Choosing operators to bound an electron attachment energy: 8 electrons in 6 orbitals of the guanidinium ion with its C–N4 bond stretched to 2.00 Å

The guanidinium ion (CH₆N₃⁺, SMILES NC(N)=[NH2+], with its heavy atoms numbered from the left), with its C–N4 bond stretched from 1.33 to 2.00 Å. Bond lengths in Å: N1–C, C–N3 1.33. We keep 8 electrons in 6 localized RHF/cc-pVDZ orbitals, and freeze the other 24. Filled in the mean field: 1 = σ(C–N4), 2 = π(N1–C), 3 = π(C–N3), 4 = p(N4). Empty: 5 = π*(N1–C–N3), 6 = σ*(C–N4).

Let a_p and b_p remove an up and a down electron from orbital p, and E_pq = a_p†a_q + b_p†b_q. Then H = Σ h_pq E_pq + ½ Σ (pq|rs) (E_pq E_rs − δ_qr E_ps) is defined by these rounded integrals, with h_pq = h_qp and (pq|rs) = (qp|rs) = (rs|pq). Any others are set to zero. That can drop small repulsion integrals, apart from their mean field, which we add to h. With that and the rounding, this H is only a model of the active space. Energies are in millihartree.
h11 = −3280, h22 = −2734, h33 = −2734, h44 = −2844, h55 = −2676, h66 = −2986, h16 = −2, h23 = −128, h24 = −30, h25 = 151, h34 = −30, h35 = 151, h45 = 1
(11|11) = 553, (11|22) = 277, (11|33) = 277, (11|44) = 437, (11|55) = 388, (11|66) = 549, (22|22) = 586, (22|33) = 260, (22|44) = 188, (22|55) = 409, (22|66) = 281, (33|33) = 586, (33|44) = 188, (33|55) = 409, (33|66) = 281, (44|44) = 642, (44|55) = 238, (44|66) = 490, (55|55) = 515, (55|66) = 393, (66|66) = 592
(12|12) = 4, (13|13) = 4, (14|14) = 23, (15|15) = 26, (16|16) = 178, (23|23) = 9, (25|25) = 86, (26|26) = 4, (35|35) = 86, (36|36) = 4, (45|45) = 11, (46|46) = 24, (56|56) = 24
(11|16) = 12, (11|23) = 23, (11|24) = 5, (11|25) = −57, (11|34) = 5, (11|35) = −57, (11|45) = 5, (22|16) = 69, (22|23) = −5, (22|24) = −6, (22|25) = 95, (22|34) = 6, (22|35) = −57, (22|45) = −22, (33|16) = 69, (33|23) = −5, (33|24) = 6, (33|25) = −57, (33|34) = −6, (33|35) = 95, (33|45) = −22, (44|16) = −149, (44|23) = 9, (44|24) = −4, (44|25) = −24, (44|34) = −4, (44|35) = −24, (44|45) = 55, (55|16) = 120, (55|23) = 23, (55|24) = 6, (55|25) = −49, (55|34) = 6, (55|35) = −49, (55|45) = −28, (66|16) = −27, (66|23) = 23, (66|25) = −56, (66|35) = −56, (66|45) = 16
(12|15) = −9, (12|26) = 4, (12|56) = −9, (13|15) = −9, (13|36) = 4, (13|56) = −9, (14|15) = −7, (14|46) = −20, (14|56) = −10, (15|26) = −8, (15|36) = −8, (15|56) = 24, (16|23) = 12, (16|24) = 6, (16|25) = −28, (16|34) = 6, (16|35) = −28, (16|45) = −35, (23|25) = −20, (23|35) = −20, (24|25) = −7, (25|35) = 7, (25|45) = 4, (26|56) = −8, (34|35) = −7, (35|45) = 4, (36|56) = −8

Let E₁ be the lowest energy of this finite-basis H for 8 electrons with total spin 0 (sector 1), and E₂ that for 9 electrons with total spin 1/2 (sector 2), in the same orbitals. To bound E₂ − E₁ we need both energies from both sides. ⟨H⟩ is linear in the moments γ_pq = ⟨E_pq⟩ and Γ(pq|rs) = ⟨E_pq E_rs⟩ − δ_qr γ_ps, the spin-free one- and two-electron reduced density matrices (RDMs). As H is real, we can take the state to be real, with γ_pq = γ_qp and Γ(pq|rs) = Γ(rs|pq) = Γ(qp|sr). Minimizing ⟨H⟩ over all values of the moments that meet a chosen set of necessary conditions is a semidefinite program, and gives a lower bound (the variational 2-RDM method, or bootstrap).

Our operators are the excitations E_pq, the triplet excitations M_pq = √6 b_p†a_q, the singlet pairs S_pq = b_q a_p + b_p a_q, the triplet pairs T_pq = √6 a_q a_p, the hole pairs S† and T†, and c_p = √2 a_p and c†. The square roots only clear fractions. Averaging a state over all directions of its spin leaves γ and Γ unchanged, so we always do so, for trial states too. Then γ and Γ determine the averages of our operators' products. Normal ordering gives
⟨E_pq†E_rs⟩ = δ_pr γ_qs + Γ(qp|rs)
⟨M_pq†M_rs⟩ = 3δ_pr γ_qs − Γ(qp|rs) − 2Γ(qs|rp)
⟨S_pq†S_rs⟩ = Γ(pr|qs) + Γ(ps|qr)
⟨T_pq†T_rs⟩ = Γ(pr|qs) − Γ(ps|qr)
For holes, add 2δ_pq w_rs + 2δ_rs w_pq − δ_ps w_rq − δ_rq w_ps to each Γ(pq|rs), where w = δ − γ.

The N-representability conditions that we impose are:
- Sum rules, two for the number of electrons and one for the total spin: in sector 1, Σ γ_pp = 8, Σ_r Γ(pq|rr) = 7γ_pq and Σ_r Γ(pr|rq) = −2γ_pq, and in sector 2, Σ γ_pp = 9, Σ_r Γ(pq|rr) = 8γ_pq and Σ Γ(pq|qp) = −24.
- Box bounds: 0 ≤ γ_pp ≤ 2, 0 ≤ Γ(pp|qq) ≤ 4, and any other γ is within ±1 and Γ within ±2.
- ⟨A†A⟩ ≥ 0 for each single operator A above.
- The square O†O has ⟨O†O⟩ ≥ 0 for every real combination O of the operators in a chosen basis, so that their moment matrix ⟨A†B⟩ is positive semidefinite. It has a block for each type of operator, and the constant 1 counts as type E. Complete blocks give the P (S, T), Q (S†, T†) and G (E, M) conditions.

This H is small enough to diagonalize, so we do that first. To make a trial state for each sector, we take the main kets of its exact lowest state, and optimize and round their amplitudes. Each trial state, which we don't normalize, gives an upper bound. In its kets, pq creates the singlet pair a_p†b_q† + a_q†b_p†, pp creates a_p†b_p†, and a lone p creates a_p†.
ψ₁ = 200|11 22 33 44⟩ − 38|22 33 44 66⟩ − 16|11 22 44 55⟩ − 16|11 33 44 55⟩ − 8|11 22 33 45⟩ + 8|16 22 33 45⟩ − 7|11 22 33 66⟩ − 4|16 22 33 44⟩ − 4|22 33 44 55⟩ − 3|11 22 35 44⟩ − 3|11 25 33 44⟩ − 3|12 33 44 56⟩ − 3|13 22 44 56⟩ + 3|22 44 55 66⟩ + 3|33 44 55 66⟩ − 2|11 22 33 55⟩ + 2|16 22 35 44⟩ + 2|16 25 33 44⟩ + |16 22 44 55⟩ + |16 33 44 55⟩ − |22 33 45 66⟩
Its energy is U₁ ≈ −14446.793, and its correlation energy, counted from its first ket, is 58. The orbitals hold 1.92, 1.99, 1.99, 1.99, 0.04 and 0.08 electrons, each rounded separately.

ψ₂ = 100|11 22 33 44 5⟩ − 18|16 22 33 44 5⟩ − 17|22 33 44 66 5⟩ − 8|11 22 44 55 3⟩ − 8|11 33 44 55 2⟩ − 8|15 22 33 44 6⟩ − 3|16 22 33 55 4⟩ + 2|22 33 55 66 4⟩ + 2|22 44 55 66 3⟩ + 2|33 44 55 66 2⟩ + |12 33 44 55 6⟩ + |13 22 44 55 6⟩
Its energy is U₂ ≈ −14459.759, and its correlation energy, counted from the determinant of its most occupied natural orbitals, is 39. The orbitals hold 1.90, 1.99, 1.99, 2.00, 1.01 and 0.10 electrons, each rounded separately. We also solve each sector with complete blocks beforehand, and use those bounds and the exact energies to decide when to stop.

Each sector's gap is its U minus its lower bound, a gain is a rise of that bound, and the window on E₂ − E₁ is the sum of the two gaps. We use one basis for both sectors. We start with the operators that come nearest to annihilating ψ₁:
Block E: all but the constant, E11, E22, E33, E44, E51, E52, E53, E54, E61, E62, E63 and E64
Block M: all but M51, M52, M53, M54, M61, M62, M63 and M64
Block S: S15, S16, S25, S26, S35, S36, S45, S46, S55, S56, S66
Block S†: all but S11†, S15†, S55†, S56† and S66†
Block T: all but T12, T13, T14, T23, T24 and T34
Block T†: all but T15† and T56†
Block c: c5, c6
Block c†: all but c5† and c6†
The bounds are then −15721 and −15778.

At each step we look for single operators or groups of up to three that would rule out either sector's minimizer, and shortlist them by cheap estimates that use the trial states. We try each candidate by solving both sectors again, and keep the one that narrows the window most per operator. Those that we show or work through are picked afterwards: the winner, the best for each sector alone, and a sample that favours the better ones. We give each with the lowest eigenvalue that its block would have at each sector's minimizer. It can gain only where that is negative. Choices are made before rounding, and ties or very near ties are broken arbitrarily. Gains, losses and computed bounds follow from the rounded gaps, so a very small gain or loss shows as zero. Moments, matrix entries, weights and other diagnostics are each rounded from unrounded values, so they can disagree in the last digits, or show as zero when small. Numbers are computed in floating point unless they are called proved. Proved bounds are rounded outwards, and their differences come from the printed numbers. By the minimizer we mean the optimal moments, taken near their analytic centre if they aren't unique.

The dual solution is a certificate: it writes ⟨H⟩ as the bound plus nonnegative terms, such as weighted squares. A term's slack is its value in ψ, so the slacks add up to the gap and show where the bound, or ψ, falls short. In a tight certificate, an operator's square can therefore have a large weight only if the operator nearly annihilates ψ. A certificate's split into squares isn't unique, so squares that we quote in different places can come from different splits.

Step 1. The gaps are 1274 and 1318. We try 21 candidates, and show 10.
Sector 1. Slack in each block or other part of the certificate, leaving out any that rounds to zero: box bounds 1221, single operators 4, E 15, M 24, S 2, S† 7, T† 1.
The minimizer in sector 2 has Γ(16|25) = 2 (0.01 in ψ₂; coefficient −56 in ⟨H⟩, counting every term with this moment), Γ(16|45) = 2 (0.06 in ψ₂; coefficient −70 in ⟨H⟩), γ11 = 1.79, γ55 = 0.93, Γ(16|61) = −0.18, Γ(25|52) = −0.89, Γ(25|54) = 0.00 and Γ(45|54) = −0.90. For O = E61 − 0.9 E25 − 0.9 E45,
⟨O†O⟩ = [γ11 + Γ(16|61)] + 0.81[γ55 + Γ(25|52)] + 0.81[γ55 + Γ(45|54)] − 1.8Γ(16|25) − 1.8Γ(16|45) + 1.62Γ(25|54) = 1.61 + 0.03 + 0.02 − 3.60 − 3.60 + 0.00 = −5.54, against 1.8 in ψ₂.
add | eigenvalue in sector 1 | in sector 2 | gain in sector 1 | in sector 2
E11, E52, E54 | −6.7 | −5.4 | 463 | 510
E51 | −3.0 | −3.1 | 116 | 121
E54 | −3.5 | −3.5 | 178 | 194
E61 | −3.1 | −3.3 | 636 | 643
M52 | −11 | −11 | 238 | 264
M52, M53, M61 | −18 | −18 | 714 | 783
M53 | −11 | −11 | 238 | 264
S13 | −3.2 | −3.2 | 63 | 63
S55† | −8.6 | −10 | 410 | 439
S56† | −5.3 | −5.6 | 132 | 132
We keep E61, which moves an electron from σ(C–N4) to σ*(C–N4).

Step 2. The gaps are 638 and 675. We try 22 candidates, and show 6.
The minimizer in sector 2 has Γ(25|35) = −2 (0.00 in ψ₂; coefficient 14 in ⟨H⟩), γ22 = 1.97, γ33 = 1.97, γ55 = 0.98, Γ(22|33) = 3.88, Γ(23|32) = −1.94 and Γ(55|55) = 0.07. For O = S23† + S55†,
⟨O†O⟩ = [2 − γ22 − γ33 + Γ(22|33) + Γ(23|32)] + [4 − 4γ55 + 2Γ(55|55)] + 4Γ(25|35) = 0.00 + 0.22 − 8.00 = −7.78, against 0 in ψ₂.
add | eigenvalue 1 | eigenvalue 2 | gain 1 | gain 2
E53 | −3.0 | −3.1 | 181 | 226
M54 | −10 | −9.2 | 56 | 74
S22, S33 | −6.5 | −6.3 | 296 | 299
S22, S44 | −6.7 | −6.3 | 202 | 202
S55† | −8.9 | −10 | 402 | 455
T56† | −3.7 | −2.4 | 50 | 79
We keep S55†, which puts a singlet pair into π*(N1–C–N3).

Step 3. The gaps are 236.0 and 220.3. We try 18 candidates, and show 5.
The minimizer in sector 2 has Γ(15|26) = 2 (0.01 in ψ₂; coefficient −16 in ⟨H⟩), Γ(15|36) = 2 (0.01 in ψ₂; coefficient −16 in ⟨H⟩), γ11 = 1.90, γ66 = 0.25, Γ(15|51) = −0.93, Γ(26|62) = −0.24, Γ(26|63) = 0.01 and Γ(36|63) = −0.24. For O = E51 − 0.8 E26 − 0.8 E36,
⟨O†O⟩ = [γ11 + Γ(15|51)] + 0.64[γ66 + Γ(26|62)] + 0.64[γ66 + Γ(36|63)] − 1.6Γ(15|26) − 1.6Γ(15|36) + 1.28Γ(26|63) = 0.97 + 0.01 + 0.01 − 3.20 − 3.20 + 0.01 = −5.40, against 0.89 in ψ₂.
add | eigenvalue 1 | eigenvalue 2 | gain 1 | gain 2
E51 | −2.7 | −3.0 | 109.9 | 114.3
M61 | −4.2 | −3.9 | 65.7 | 71.1
M62 | −4.4 | −4.3 | 26.1 | 28.3
M64 | −3.9 | −3.9 | 43.4 | 41.0
S22, S33, S44 | −5.3 | −5.3 | 59.0 | 56.8
We keep E51, which moves an electron from σ(C–N4) to π*(N1–C–N3).

Step 4. The gaps are 126.1 and 106.0. We try 19 candidates, and show 8.
Sector 1. Terms with most slack, taking at most one from each block: 24(2 + Γ(46|46)) has 46; the square of E16 + 0.47 E61 − 0.41 E45 − 0.33 E25 + … with weight 186 has 23.
Sector 1. The off-diagonal moments that lower the minimizer's energy most, relative to ψ₁, are Γ(46|46) = −2 (−0.07 in ψ₁; coefficient 24 in ⟨H⟩), Γ(16|16) = −0.52 (−0.36 in ψ₁; coefficient 178 in ⟨H⟩), Γ(16|45) = 0.49 (0.15 in ψ₁; coefficient −70 in ⟨H⟩) and Γ(16|44) = −0.01 (−0.07 in ψ₁; coefficient −298 in ⟨H⟩).
The minimizer in sector 1 has Γ(26|26) = −2 (0.00 in ψ₁; coefficient 4 in ⟨H⟩), Γ(46|46) = −2 (−0.07 in ψ₁; coefficient 24 in ⟨H⟩), γ22 = 1.95, γ44 = 1.78, γ66 = 0.21, Γ(22|22) = 1.94, Γ(24|24) = 0.00, Γ(44|44) = 1.57 and Γ(66|66) = 0.05. For O = S66† + 0.9 S22† + 0.9 S44†,
⟨O†O⟩ = [4 − 4γ66 + 2Γ(66|66)] + 0.81[4 − 4γ22 + 2Γ(22|22)] + 0.81[4 − 4γ44 + 2Γ(44|44)] + 3.6Γ(26|26) + 3.6Γ(46|46) + 3.24Γ(24|24) = 3.26 + 0.06 + 0.02 − 7.20 − 7.20 + 0.00 = −11.06, against 3.6 in ψ₁.
add | eigenvalue 1 | eigenvalue 2 | gain 1 | gain 2
E64 | −1.2 | −1.3 | 30.5 | 38.4
M51 | −0.45 | −0.39 | 8.0 | 6.5
M61 | −0.37 | −0.42 | 2.6 | 10.2
S22 | −2.5 | −2.5 | 8.5 | 7.7
S22, S33 | −4.0 | −4.0 | 17.6 | 15.6
S22, S33, S44 | −5.3 | −5.3 | 57.0 | 58.1
S33, S44 | −4.1 | −4.1 | 47.9 | 50.2
S66† | −5.4 | −5.7 | 62.8 | 63.3
We keep S66†, which puts a singlet pair into σ*(C–N4). The new certificate in sector 2 has S66† in the square of S44† + 0.19 S45† + 0.17 S22† + 0.05 S66† + …, with weight 120, and its cross terms with S66† supply all of the coefficient 24 of Γ(46|46) in ⟨H⟩.

Step 5. The gaps are 63.3 and 42.7. We try 20 candidates, and show 6.
Sector 2. Slack by part: single operators 1.6, E 27.6, M 9.6, S 2.1, S† 0.8, T† 1.0.
The minimizer in sector 2 has Γ(16|54) = −0.14 (−0.01 in ψ₂; coefficient −70 in ⟨H⟩) and γ66 = 0.29 (0.10 in ψ₂). For A = S46† and B = S15†,
⟨A†A⟩ = 2 − γ44 − γ66 + Γ(44|66) + Γ(46|64) = 0.026
⟨A†B⟩ = Γ(14|56) + Γ(16|54) = −0.064, ⟨B†B⟩ = 2 − γ11 − γ55 + Γ(11|55) + Γ(15|51) = 0.03
So O = A + 0.9B has ⟨O†O⟩ = −0.065, against 0.014 in ψ₂.
add | eigenvalue 1 | eigenvalue 2 | gain 1 | gain 2
E53 | −0.039 | −0.021 | 2.7 | 1.9
E54 | −0.10 | −0.18 | 9.5 | 8.5
M51 | −0.46 | −0.38 | 8.0 | 6.5
M64 | −0.15 | −0.14 | 1.7 | 1.1
S11† | −0.55 | −0.44 | 13.2 | 11.5
S15† | −0.030 | −0.053 | 0.6 | 1.7
We keep S11†, which puts a singlet pair into σ(C–N4). To see why S11† and S66† go together, note that S11†|22 33 44 66⟩ = S66†|11 22 33 44⟩. These kets have amplitudes −38 and 200 in ψ₁, so they cancel in S11† + 0.19 S66†. Its square averages to 0.0029 in ψ₁, against 0.14 for S11† alone. The new certificate in sector 1 has S11† in the square of S11† + 0.22 S66† + 0.19 S44† + 0.06 S55† + …, with weight 62, and its cross terms with S11† supply 54 of the coefficient 178 of Γ(16|16) in ⟨H⟩.

Step 6. The gaps are 50.1 and 31.2. We try 21 candidates, and show 6.
Sector 2. Terms with most slack: the square of E45 + 0.79 E25 + 0.79 E35 − 0.62 E16 + … with weight 66 has 17; the square of M11 − 0.83 M16 + 0.24 M22 + 0.24 M33 + … with weight 37 has 3.4.
The minimizer in sector 2 has Γ(16|45) = 0.58 (0.06 in ψ₂; coefficient −70 in ⟨H⟩), Γ(16|61) = −0.17 (0.03 in ψ₂; coefficient 178 in ⟨H⟩), γ44 = 1.88, γ66 = 0.27 and Γ(45|54) = −0.74. For O = E16 − 0.4 E54,
⟨O†O⟩ = [γ66 + Γ(16|61)] + 0.16[γ44 + Γ(45|54)] − 0.8Γ(16|45) = 0.100 + 0.182 − 0.464 = −0.182, against 0.24 in ψ₂.
add | eigenvalue 1 | eigenvalue 2 | gain 1 | gain 2
E52 | −0.044 | −0.014 | 2.9 | 1.5
E54 | −0.13 | −0.24 | 10.8 | 13.4
M51 | −0.23 | −0.33 | 5.2 | 6.3
M61 | −0.082 | −0.13 | 0.7 | 2.2
S14 | 0 | −0.13 | 0.0 | 1.4
S15† | −0.075 | −0.055 | 2.1 | 2.6
We keep E54, which moves an electron from p(N4) to π*(N1–C–N3).

Step 7. The gaps are 39.3 and 17.75. We try 20 candidates, and show 10.
Sector 1. Slack by part: single operators 1.5, E 21.1, M 4.8, S† 10.0, T† 1.9.
Sector 1. Terms with most slack: the square of E16 − 0.8 E25 − 0.8 E35 + 0.48 E61 + … with weight 81 has 11; the square of S22† + S33† + 0.37 S55† + 0.32 S23† + … with weight 51 has 8.
The minimizer in sector 1 has Γ(25|44) = −0.275 (−0.05 in ψ₁; coefficient −48 in ⟨H⟩), Γ(44|44) = 1.588 (1.98 in ψ₁), Γ(25|52) = −0.132 (−0.02 in ψ₁; coefficient 86 in ⟨H⟩), γ11 = 1.90, γ44 = 1.790, γ55 = 0.206, Γ(11|11) = 1.88, Γ(11|25) = −0.153 and Γ(11|44) = 3.509. For O = E25 + 0.7 E44 − 0.6 E11,
⟨O†O⟩ = [γ55 + Γ(25|52)] + 0.49[γ44 + Γ(44|44)] + 0.36[γ11 + Γ(11|11)] + 1.4Γ(25|44) − 1.2Γ(11|25) − 0.84Γ(11|44) = 0.074 + 1.655 + 1.361 − 0.385 + 0.184 − 2.948 = −0.059, against 0.12 in ψ₁.
add | eigenvalue 1 | eigenvalue 2 | gain 1 | gain 2
1 | −0.042 | −0.024 | 2.8 | 2.12
E11, E44 | −0.17 | −0.036 | 11.4 | 2.80
E11, E44, E53 | −0.22 | −0.052 | 16.0 | 5.48
E22 | −0.045 | −0.026 | 3.1 | 2.12
E52 | −0.068 | −0.043 | 5.2 | 3.97
E52, E53 | −0.11 | −0.079 | 14.2 | 7.17
M51 | −0.25 | −0.20 | 8.7 | 4.89
M53, M61 | −0.27 | −0.12 | 3.3 | 3.60
S56† | −0.27 | −0.16 | 12.3 | 3.93
T56† | −0.026 | −0.060 | 0.8 | 2.20
We keep S56†, which puts a singlet pair into π*(N1–C–N3) and σ*(C–N4).

Step 8. The gaps are 26.99 and 13.82. We try 20 candidates, and show 7.
The minimizer in sector 1 has Γ(25|52) = −0.13 (−0.02 in ψ₁; coefficient 86 in ⟨H⟩). For A = E25, B = E52 and C = E61,
⟨A†A⟩ = γ55 + Γ(25|52) = 0.049
⟨A†B⟩ = Γ(25|25) = −0.244, ⟨B†B⟩ = γ22 + Γ(25|52) = 1.82
⟨A†C⟩ = Γ(16|25) = 0.217, ⟨B†C⟩ = Γ(16|52) = −0.04, ⟨C†C⟩ = γ11 + Γ(16|61) = 1.82
So O = A + 0.13B − 0.1C has ⟨O†O⟩ = −0.0078, against 0.015 in ψ₁.
add | eigenvalue 1 | eigenvalue 2 | gain 1 | gain 2
E33, E44 | −0.11 | −0.014 | 9.05 | 1.72
E52 | −0.043 | −0.026 | 3.03 | 2.59
M51 | −0.051 | −0.073 | 1.01 | 2.01
S22 | −0.035 | −0.00062 | 0.25 | 0.02
S33 | −0.035 | −0.00062 | 0.25 | 0.02
S15† | −0.054 | −0.050 | 1.02 | 2.67
T15† | −0.092 | −0.081 | 1.49 | 3.14
We keep E52, which moves an electron from π(N1–C) to π*(N1–C–N3).

Step 9. The gaps are 23.96 and 11.23. We try 21 candidates, and show 8.
The minimizer in sector 1 has Γ(16|35) = 0.27 (0.07 in ψ₁; coefficient −56 in ⟨H⟩) and Γ(35|53) = −0.12 (−0.02 in ψ₁; coefficient 86 in ⟨H⟩). For A = E35, B = E16, C = E61 and D = E53,
⟨A†A⟩ = γ55 + Γ(35|53) = 0.053
⟨A†B⟩ = Γ(16|53) = −0.054, ⟨B†B⟩ = γ66 + Γ(16|61) = 0.110
⟨A†C⟩ = Γ(16|35) = 0.272, ⟨B†C⟩ = Γ(16|16) = −0.36, ⟨C†C⟩ = γ11 + Γ(16|61) = 1.81
⟨A†D⟩ = Γ(35|35) = −0.24, ⟨B†D⟩ = Γ(16|35) = 0.27, ⟨C†D⟩ = Γ(16|53) = −0.05, ⟨D†D⟩ = γ33 + Γ(35|53) = 1.83
So O = A − 0.7B − 0.3C + 0.2D has ⟨O†O⟩ = −0.061, against 0.063 in ψ₁.
add | eigenvalue 1 | eigenvalue 2 | gain 1 | gain 2
E11 | −0.0062 | −0.0074 | 0.20 | 0.42
E33, E44 | −0.11 | −0.010 | 9.24 | 1.07
E53 | −0.057 | −0.020 | 3.89 | 1.13
M51 | −0.050 | −0.040 | 0.81 | 0.92
M52 | −0.016 | −0.0030 | 0.13 | 0.07
M53 | −0.0035 | −0.0054 | 0.04 | 0.24
S22 | −0.030 | −0.00064 | 0.19 | 0.02
T15† | −0.075 | −0.060 | 1.10 | 2.05
We keep E33 and E44. The new certificate in sector 1 has E33 in the square of E16 + 0.27 E55 + 0.23 E61 + 0.18 E33 + …, with weight 250, and its cross terms with E33 supply 113 of the coefficient 138 of Γ(16|33) in ⟨H⟩.

Step 10. The gaps are 14.72 and 10.16. We try 21 candidates, and show 8.
Sector 2. Slack by part: single operators 0.1, E 4.9, M 3.0, S 1.1, S† 0.6, T† 0.5.
The minimizer in sector 2 has Γ(15|56) = −0.13 (−0.02 in ψ₂; coefficient 48 in ⟨H⟩) and Γ(56|65) = −0.043 (−0.013 in ψ₂; coefficient 24 in ⟨H⟩). For A = S56, B = S15 and C = S13,
⟨A†A⟩ = Γ(55|66) + Γ(56|65) = 0.1267
⟨A†B⟩ = Γ(15|56) + Γ(16|55) = −0.3225, ⟨B†B⟩ = Γ(11|55) + Γ(15|51) = 0.848
⟨A†C⟩ = Γ(15|36) + Γ(16|35) = 0.074, ⟨B†C⟩ = Γ(11|35) + Γ(13|51) = 0.090, ⟨C†C⟩ = Γ(11|33) + Γ(13|31) = 1.90
So O = A + 0.4B − 0.06C has ⟨O†O⟩ = −0.0020, against 0.056 in ψ₂.
add | eigenvalue 1 | eigenvalue 2 | gain 1 | gain 2
E11 | −0.037 | −0.0015 | 1.36 | 0.11
E53 | −0.044 | −0.012 | 3.73 | 0.65
E64 | −0.0077 | −0.0018 | 0.30 | 0.05
M61 | −0.017 | −0.045 | 0.24 | 0.94
S11 | −0.060 | −0.061 | 0.94 | 0.75
S13 | 0 | −0.0083 | 0.00 | 0.09
S22 | −0.027 | −0.00067 | 0.25 | 0.03
T15† | −0.0086 | −0.053 | 0.14 | 1.19
We keep E53, which moves an electron from π(C–N3) to π*(N1–C–N3). Note that E35|11 22 44 55⟩ = E53|11 22 33 44⟩. These kets have amplitudes −16 and 200 in ψ₁, so they cancel in E35 + 0.08 E53. Its square averages to 0.0033 in ψ₁, against 0.016 for E35 alone. The new certificate in sector 1 has E53 in the square of E16 − 0.77 E35 − 0.64 E25 − 0.11 E53 + …, with weight 99, and its cross terms with E53 supply −22 of the coefficient −56 of Γ(16|35) in ⟨H⟩.

Step 11. The gaps are 10.99 and 9.51. We try 21 candidates, and show 7.
Sector 1. Terms with most slack: the square of E16 + 0.25 E55 + 0.21 E61 + 0.2 E33 + … with weight 266 has 2.3; the square of M65 + 0.34 M41 − 0.3 M15 − 0.18 M56 + … with weight 21 has 1.8; the square of S22† + 0.78 S33† + 0.4 S11† + 0.34 S25† + … with weight 84 has 1.3.
Sector 1. Off the diagonal, the energy is lowered most by γ25 = −0.059 (−0.027 in ψ₁; coefficient 302 in ⟨H⟩), Γ(22|25) = −0.07 (−0.03 in ψ₁; coefficient 190 in ⟨H⟩) and Γ(25|25) = −0.22 (−0.16 in ψ₁; coefficient 86 in ⟨H⟩).
Sector 2. Terms with most slack: the square of E15 + 0.47 E56 − 0.47 E36 − 0.42 E41 + … with weight 42 has 2.8; the square of M11 − 0.72 M16 + 0.28 M22 + 0.26 M33 + … with weight 51 has 2.8; the square of S55 − 0.16 S35 − 0.16 S25 + 0.11 S16 + … with weight 47 has 0.8.
The minimizer in sector 2 has Γ(11|66) = 0.218 (0.05 in ψ₂), γ11 = 1.90, γ55 = 0.94, γ66 = 0.187, Γ(15|56) = −0.133, Γ(16|16) = −0.314, Γ(16|55) = −0.19, Γ(16|61) = −0.049 and Γ(55|55) = 0.03. For O = M16 − 0.2 M61 − 0.14 M55,
⟨O†O⟩ = [3γ66 − 2Γ(11|66) − Γ(16|61)] + 0.04[3γ11 − 2Γ(11|66) − Γ(16|61)] + 0.0196[3γ55 − 3Γ(55|55)] + 1.2Γ(16|16) + 0.224[2Γ(15|56) + Γ(16|55)] = 0.174 + 0.213 + 0.054 − 0.377 − 0.102 = −0.038, against 0.027 in ψ₂.
add | eigenvalue 1 | eigenvalue 2 | gain 1 | gain 2
E22 | −0.022 | −0.0011 | 2.50 | 0.07
M52 | −0.010 | −0.0038 | 0.03 | 0.13
M53 | −0.015 | −0.0035 | 0.11 | 0.10
M61 | −0.010 | −0.059 | 0.03 | 1.40
S13 | 0 | −0.0052 | 0.00 | 0.07
S15† | −0.011 | −0.029 | 0.26 | 0.95
T56† | −0.00038 | −0.020 | 0.01 | 0.23
We keep E22, which counts the electrons in π(N1–C). Note that E44|11 22 33 44⟩ = E22|11 22 33 44⟩. So this ket of ψ₁ is annihilated by E44 − E22. Its square averages to 0.041 in ψ₁, against 4.0 for E44 alone. The new certificate in sector 1 has E22 in the square of E16 − 0.42 E44 + 0.34 E55 + 0.22 E61 + 0.21 E22 + …, with weight 253, and its cross terms with E22 supply 129 of the coefficient 138 of Γ(16|22) in ⟨H⟩.

Step 12. The gaps are 8.49 and 9.44. We try 24 candidates, and show 9.
Sector 1. Slack by part: E 4.2, M 2.0, S 0.1, S† 1.5, T† 0.7.
The minimizer in sector 2 has Γ(11|66) = 0.210 (0.05 in ψ₂), γ11 = 1.90, γ55 = 0.95, γ66 = 0.183, Γ(15|56) = −0.13, Γ(16|16) = −0.315, Γ(16|55) = −0.19, Γ(16|61) = −0.044 and Γ(55|55) = 0.03. For O = M16 − 0.2 M61 − 0.1 M55,
⟨O†O⟩ = [3γ66 − 2Γ(11|66) − Γ(16|61)] + 0.04[3γ11 − 2Γ(11|66) − Γ(16|61)] + 0.01[3γ55 − 3Γ(55|55)] + 1.2Γ(16|16) + 0.16[2Γ(15|56) + Γ(16|55)] = 0.173 + 0.213 + 0.028 − 0.378 − 0.072 = −0.036, against 0.015 in ψ₂.
add | eigenvalue 1 | eigenvalue 2 | gain 1 | gain 2
1 | −0.0051 | −0.00017 | 1.50 | 0.04
E11 | −0.027 | −0.00048 | 1.50 | 0.04
E64 | −0.011 | −0.0019 | 0.52 | 0.06
M52, M61 | −0.051 | −0.062 | 0.45 | 1.87
M53 | −0.017 | −0.0036 | 0.11 | 0.14
M61 | −0.022 | −0.060 | 0.20 | 1.56
S12 | 0 | −0.0051 | 0.00 | 0.08
S33 | −0.024 | −0.00066 | 0.22 | 0.03
T15† | −0.0060 | −0.042 | 0.14 | 1.07
We keep M61, which moves an electron from σ(C–N4) to σ*(C–N4) and flips its spin. Note that M16|22 33 44 66 5⟩ = −M61|11 22 33 44 5⟩. These kets have amplitudes −17 and 100 in ψ₂, so they cancel in M16 − 0.17 M61. Its square averages to 0.021 in ψ₂, against 0.18 for M16 alone. The new certificate in sector 2 has M61 in the square of M16 − 0.18 M61 + 0.13 M42 + 0.13 M43 + …, with weight 47, and its cross terms with M61 supply 51 of the coefficient 178 of Γ(16|16) in ⟨H⟩.

Step 13. The gaps are 8.29 and 7.88. We try 21 candidates, and show 7.
The minimizer in sector 1 has Γ(46|64) = −0.085 (−0.076 in ψ₁; coefficient 24 in ⟨H⟩) and Γ(15|46) = −0.100 (−0.075 in ψ₁; coefficient 0 in ⟨H⟩). For A = E46, B = E15, C = E51 and D = E64,
⟨A†A⟩ = γ66 + Γ(46|64) = 0.0088
⟨A†B⟩ = Γ(15|64) = 0.0037, ⟨B†B⟩ = γ55 + Γ(15|51) = 0.011
⟨A†C⟩ = Γ(15|46) = −0.100, ⟨B†C⟩ = Γ(15|15) = −0.076, ⟨C†C⟩ = γ11 + Γ(15|51) = 1.87
⟨A†D⟩ = Γ(46|46) = −0.100, ⟨B†D⟩ = Γ(15|46) = −0.100, ⟨C†D⟩ = Γ(15|64) = 0.00, ⟨D†D⟩ = γ44 + Γ(46|64) = 1.90
So O = A + 0.7B + 0.1C + 0.1D has ⟨O†O⟩ = −0.0076, against 0.0076 in ψ₁.
add | eigenvalue 1 | eigenvalue 2 | gain 1 | gain 2
1 | −0.0057 | −0.00035 | 1.92 | 0.10
E11 | −0.032 | −0.0012 | 1.92 | 0.10
E64 | −0.010 | −0.0018 | 0.46 | 0.07
M53 | −0.032 | −0.015 | 0.25 | 0.31
M54 | −0.0012 | −0.0041 | 0.01 | 0.11
T15† | −0.0036 | −0.038 | 0.05 | 1.50
T56† | −0.0089 | −0.018 | 0.18 | 0.19
We keep the constant.

Step 14. The gaps are 6.37 and 7.78. We try 19 candidates, and show 10.
The minimizer in sector 2 has γ66 = 0.18 (0.10 in ψ₂). For A = T26†, B = T36† and C = T15†,
⟨A†A⟩ = 6 − 3γ22 − 3γ66 + Γ(22|66) − Γ(26|62) = 0.011
⟨A†B⟩ = −3γ23 + Γ(23|66) − Γ(26|63) = 0.011, ⟨B†B⟩ = 6 − 3γ33 − 3γ66 + Γ(33|66) − Γ(36|63) = 0.011
⟨A†C⟩ = Γ(12|56) − Γ(16|52) = 0.060, ⟨B†C⟩ = Γ(13|56) − Γ(16|53) = 0.060, ⟨C†C⟩ = 6 − 3γ11 − 3γ55 + Γ(11|55) − Γ(15|51) = 0.16
So O = A + B − 0.7C has ⟨O†O⟩ = −0.046, against 0.030 in ψ₂.
add | eigenvalue 1 | eigenvalue 2 | gain 1 | gain 2
M51 | −0.0044 | −0.017 | 0.04 | 0.39
M52, M53 | −0.037 | −0.022 | 0.81 | 0.48
M64 | −0.013 | −0.0050 | 0.05 | 0.07
S11 | −0.043 | −0.028 | 0.47 | 0.42
S11, S22, S33 | −0.073 | −0.029 | 1.43 | 0.50
S23 | 0.010 | −0.00082 | 0.00 | 0.05
S33 | −0.0025 | −0.00065 | 0.00 | 0.04
S15† | −0.0053 | −0.011 | 0.21 | 0.26
T15† | −0.011 | −0.033 | 0.30 | 1.41
T56† | −0.0044 | −0.015 | 0.03 | 0.16
We keep T15†, which puts a triplet pair into σ(C–N4) and π*(N1–C–N3).

Step 15. The gaps are 6.07 and 6.37. We try 24 candidates, and show 6.
The minimizer in sector 1 has Γ(16|44) = −0.061 (−0.074 in ψ₁; coefficient −298 in ⟨H⟩) and Γ(11|44) = 3.798 (3.823 in ψ₁). For A = S46†, B = S14† and C = S15†,
⟨A†A⟩ = 2 − γ44 − γ66 + Γ(44|66) + Γ(46|64) = 0.0119
⟨A†B⟩ = −γ16 + Γ(14|46) + Γ(16|44) = 0.0095, ⟨B†B⟩ = 2 − γ11 − γ44 + Γ(11|44) + Γ(14|41) = 0.0077
⟨A†C⟩ = Γ(14|56) + Γ(16|54) = −0.0188, ⟨B†C⟩ = −γ45 + Γ(11|45) + Γ(14|51) = −0.0023, ⟨C†C⟩ = 2 − γ11 − γ55 + Γ(11|55) + Γ(15|51) = 0.055
So O = A − 0.9B + 0.3C has ⟨O†O⟩ = −0.0041, against 0.0011 in ψ₁.
add | eigenvalue 1 | eigenvalue 2 | gain 1 | gain 2
M63 | −0.000035 | −0.00015 | 0.00 | 0.00
M64 | −0.0089 | −0.0027 | 0.02 | 0.05
S11 | −0.045 | −0.015 | 0.50 | 0.20
S14 | 0.0076 | −0.0015 | 0.00 | 0.01
S23 | 0.012 | −0.00039 | 0.00 | 0.01
S15† | −0.0028 | −0.0028 | 0.10 | 0.03
We keep S11, which takes a singlet pair from σ(C–N4). Note that S66|22 33 44 66⟩ = S11|11 22 33 44⟩. These kets have amplitudes −38 and 200 in ψ₁, so they cancel in S66 + 0.19 S11. Its square averages to 0.0061 in ψ₁, against 0.14 for S66 alone. The new certificate in sector 1 has S11 in the square of S66 + 0.86 S55 + 0.71 S16 + 0.25 S11 + …, with weight 7.5, and its cross terms with S11 supply 6.3 of the coefficient 26 of Γ(15|15) in ⟨H⟩.

Step 16. The gaps are 5.57 and 6.17. We try 26 candidates, and show 8.
Sector 2. Slack by part: single operators 0.6, E 1.8, M 1.0, S 0.8, S† 1.0, T† 1.0.
Sector 2. Terms with most slack: the square of E26 + E36 − 0.91 E15 + 0.48 E41 + … with weight 27 has 1.2; the square of M16 − 0.18 M61 − 0.15 M23 − 0.15 M32 + … with weight 71 has 1.0; the square of T16† − 0.31 T25† − 0.31 T35† − 0.26 T45† + … with weight 38 has 0.7.
The minimizer in sector 1 has Γ(16|44) = −0.060 (−0.074 in ψ₁; coefficient −298 in ⟨H⟩) and Γ(11|44) = 3.800 (3.823 in ψ₁). For A = S46†, B = S14† and C = S15†,
⟨A†A⟩ = 2 − γ44 − γ66 + Γ(44|66) + Γ(46|64) = 0.0104
⟨A†B⟩ = −γ16 + Γ(14|46) + Γ(16|44) = 0.0094, ⟨B†B⟩ = 2 − γ11 − γ44 + Γ(11|44) + Γ(14|41) = 0.009
⟨A†C⟩ = Γ(14|56) + Γ(16|54) = −0.019, ⟨B†C⟩ = −γ45 + Γ(11|45) + Γ(14|51) = −0.001, ⟨C†C⟩ = 2 − γ11 − γ55 + Γ(11|55) + Γ(15|51) = 0.054
So O = A − 0.8B + 0.3C has ⟨O†O⟩ = −0.0049, against 0.0012 in ψ₁.
add | eigenvalue 1 | eigenvalue 2 | gain 1 | gain 2
E63 | −0.00084 | −0.00026 | 0.05 | 0.02
E64 | −0.011 | −0.00085 | 0.38 | 0.02
M52 | −0.024 | −0.00028 | 0.33 | 0.01
S13 | 0 | −0.0037 | 0.00 | 0.03
S22 | −0.012 | −0.00025 | 0.20 | 0.02
S23 | −0.000005 | −0.00037 | 0.00 | 0.02
S15† | −0.0046 | −0.0039 | 0.18 | 0.08
T56† | −0.019 | −0.0025 | 0.49 | 0.06
We keep T56†, which puts a triplet pair into π*(N1–C–N3) and σ*(C–N4).

Step 17. The gaps are 5.08 and 6.11. We try 24 candidates, and show 9.
Sector 1. Slack by part: E 2.7, M 0.6, S 0.4, S† 0.9, T† 0.5.
The minimizer in sector 1 has Γ(46|64) = −0.080 (−0.076 in ψ₁; coefficient 24 in ⟨H⟩) and Γ(15|46) = −0.101 (−0.075 in ψ₁; coefficient 0 in ⟨H⟩). For A = E46, B = E51 and C = E64,
⟨A†A⟩ = γ66 + Γ(46|64) = 0.0070
⟨A†B⟩ = Γ(15|46) = −0.101, ⟨B†B⟩ = γ11 + Γ(15|51) = 1.88
⟨A†C⟩ = Γ(46|46) = −0.084, ⟨B†C⟩ = Γ(15|64) = 0.01, ⟨C†C⟩ = γ44 + Γ(46|64) = 1.90
So O = A + 0.05B + 0.04C has ⟨O†O⟩ = −0.0020, against 0.00036 in ψ₁.
add | eigenvalue 1 | eigenvalue 2 | gain 1 | gain 2
E62 | −0.0012 | −0.00024 | 0.07 | 0.01
E64 | −0.0069 | −0.00066 | 0.22 | 0.01
M52 | −0.026 | −0.00024 | 0.30 | 0.00
M52, M53 | −0.042 | −0.00058 | 0.83 | 0.01
M53 | −0.026 | −0.00024 | 0.30 | 0.00
M64 | −0.0057 | −0.0032 | 0.05 | 0.06
S12 | 0 | −0.0039 | 0.00 | 0.03
S14 | 0 | −0.0019 | 0.00 | 0.01
S23 | −0.000036 | −0.00034 | 0.00 | 0.01
We keep M52 and M53.

With 19 operators added, the gaps are 4.25 and 6.10. We stop here, because little is left to gain in this way. Complete blocks would leave 3.32 and 5.67. This is what each of the earlier choices is now worth:
operators | loss in sector 1 if removed | in sector 2
E61 | 38.7 | 10.66
S55† | 7.80 | 6.96
E51 | 0.41 | 0.11
S66† | 64.2 | 64.4
S11† | 2.62 | 1.40
E54 | 6.37 | 0.40
S56† | 0.10 | 0.05
E52 | 3.64 | 0.07
E33, E44 | 8.87 | 0.06
E53 | 3.64 | 0.07
E22 | 3.29 | 0.01
M61 | 1.26 | 1.73
1 | 1.62 | 0.00
T15† | 0.68 | 0.64
S11 | 0.80 | 0.24
T56† | 0.46 | 0.06

The sum-of-squares certificate for the conditions that we chose, rounded to rational numbers and verified in exact arithmetic, proves E₁ ≥ −14451.05. These are some of its main squares:
weight | operator | slack
274 | E16 + 0.51 E55 + 0.39 E22 − 1.4 + … | 1.28
110 | S22† + 0.53 S25† + 0.09 S55† − 0.09 S35† + … | 0.04
110 | S33† + 0.54 S35† − 0.13 S25† + 0.09 S55† + … | 0.04
29 | M11 + 0.83 M66 + 0.82 M23 + 0.82 M32 + … | 0.08
Since S22† puts an electron into the nearly full π(N1–C), it nearly annihilates ψ₁, and its square averages to only 0.025 there.

The sum-of-squares certificate for the conditions that we chose, rounded to rational numbers and verified in exact arithmetic, proves E₂ ≥ −14465.87. These are some of its main squares:
weight | operator | slack
182 | E16 − 0.28 E45 + 0.26 E55 − 0.26 E25 + … | 0.5
71 | M16 − 0.18 M61 − 0.14 M45 − 0.14 M55 + … | 1.0
43 | S55 + 0.17 S16 − 0.16 S25 − 0.16 S35 + … | 0.6
41 | T26† + 0.9 T36† − 0.36 T15† − 0.23 T13† + … | 0.1
Since E45 puts an electron into the nearly full p(N4), it nearly annihilates ψ₂, and its square averages to only 0.0020 there.

With the trial states, we have proved −14451.05 ≤ E₁ ≤ −14446.79 and −14465.87 ≤ E₂ ≤ −14459.75, and so −19.08 ≤ E₂ − E₁ ≤ −8.70. In particular, sector 2 is the lower. This holds for this rounded H, and is not a bound for the real molecule. Our earlier diagonalization gave E₂ − E₁ ≈ −13.16.